Proving the ground-state spin of an eight-site piece of the triangular lattice as a site energy varies

The sites, with one orbital each, lie on a triangular grid:

 1   2   3       4
       5   6   7
         8

The 10 nearest-neighbour bonds are 1–2–3, 5–6–7, 2–5, 3–5, 3–6, 4–7, 5–8 and 6–8. The Hamiltonian is H = −t Σ hᵢⱼ + U Σ nᵢ↑nᵢ↓, where hᵢⱼ = Σσ (c†ᵢσ cⱼσ + h.c.) hops along a bond. Here t = −1 and U = 12, so energies are in units of |t|.

Let H(λ) be this Hamiltonian with the energy of site 8 raised by λ. E(S) is the finite model's lowest energy with six electrons and total spin S. Which spin is lowest at each point of 1 ≤ λ ≤ 4?

Lower bounds are rounded down, intervals where the spin is proved are rounded inwards, and those that contain a crossing outwards. Percentages come from the printed intervals.

Values on a grid prove nothing in between, but each E is a minimum of functions linear in λ, and so is concave. It therefore lies above the chord through any two lower bounds, between their points, and below the straight line ⟨H(λ)⟩ of any one trial state, whose slope is that state's occupation of the shifted sites. The lower bounds below come from verified Cholesky factorizations (the numbers of multiplets are 1176 for S = 0 and 1512 for S = 1; 6.8 s in all), and the lines from the lowest state at each point, rounded upwards.

λ | E(0) ≥ | line above E(0) | E(1) ≥ | line above E(1) | other spins ≥
1 | −4.4075 | −4.9899 + 0.5825λ | −4.3275 | −4.8299 + 0.5026λ | −4.0971
1.5 | −4.1590 | −4.7769 + 0.412λ | −4.1229 | −4.6097 + 0.3246λ | −3.8699
1.9 | −4.0186 | −4.5795 + 0.2953λ | −4.0140 | −4.4448 + 0.2268λ | −3.7466
2 | −3.9903 | −4.5327 + 0.2713λ | −3.9922 | −4.4085 + 0.2082λ | −3.7220
2.5 | −3.8793 | −4.33 + 0.1804λ | −3.9067 | −4.2568 + 0.1401λ | −3.6255
4 | −3.7106 | −3.9881 + 0.0695λ | −3.7722 | −4.0005 + 0.0572λ | −3.4763

The lines above E(1) from λ = 2.5 and 4 meet at λ ≈ 3.0917, at a height of −3.8237. The nearest rival chord, under E(0), is at −3.8128 there and clears both ends too, so S = 1 on that whole interval. Between λ = 1.9 and 2, the chord under E(1) minus the line −4.5795 + 0.2953λ above E(0) goes from 0.00443 to −0.0033, which gives S = 0 from 1.9 up to 1.957. Between λ = 2 and 1.9, the chord under E(0) minus the line −4.4085 + 0.2082λ above E(1) goes from 0.0018 to −0.00568, which gives S = 1 from 2 down to 1.976. The points were chosen one at a time, each near the middle of a long stretch that was still open. Using every interval's chords and the lines from its two ends, they decide this much:

point added | proved | share of the range left open
1 and 4 | S = 0 on (1, 1.2); S = 1 on (3.66, 4) | 82%
2 | S = 0 on (1, 1.32); S = 1 on (2, 2.02) and (3.27, 4) | 64%
2.5 | S = 0 on (1, 1.32); S = 1 on (2, 4) | 23%
1.5 | S = 0 on (1, 1.78); S = 1 on (1.99, 4) | 7.0%
1.9 | S = 0 on (1, 1.96); S = 1 on (1.976, 4) | 0.53%

The singlet and the triplet cross somewhere in 1.960 ≤ λ ≤ 1.976. At λ = 2 their lines' slopes are 0.2713 and 0.2082, so raising λ favours the triplet.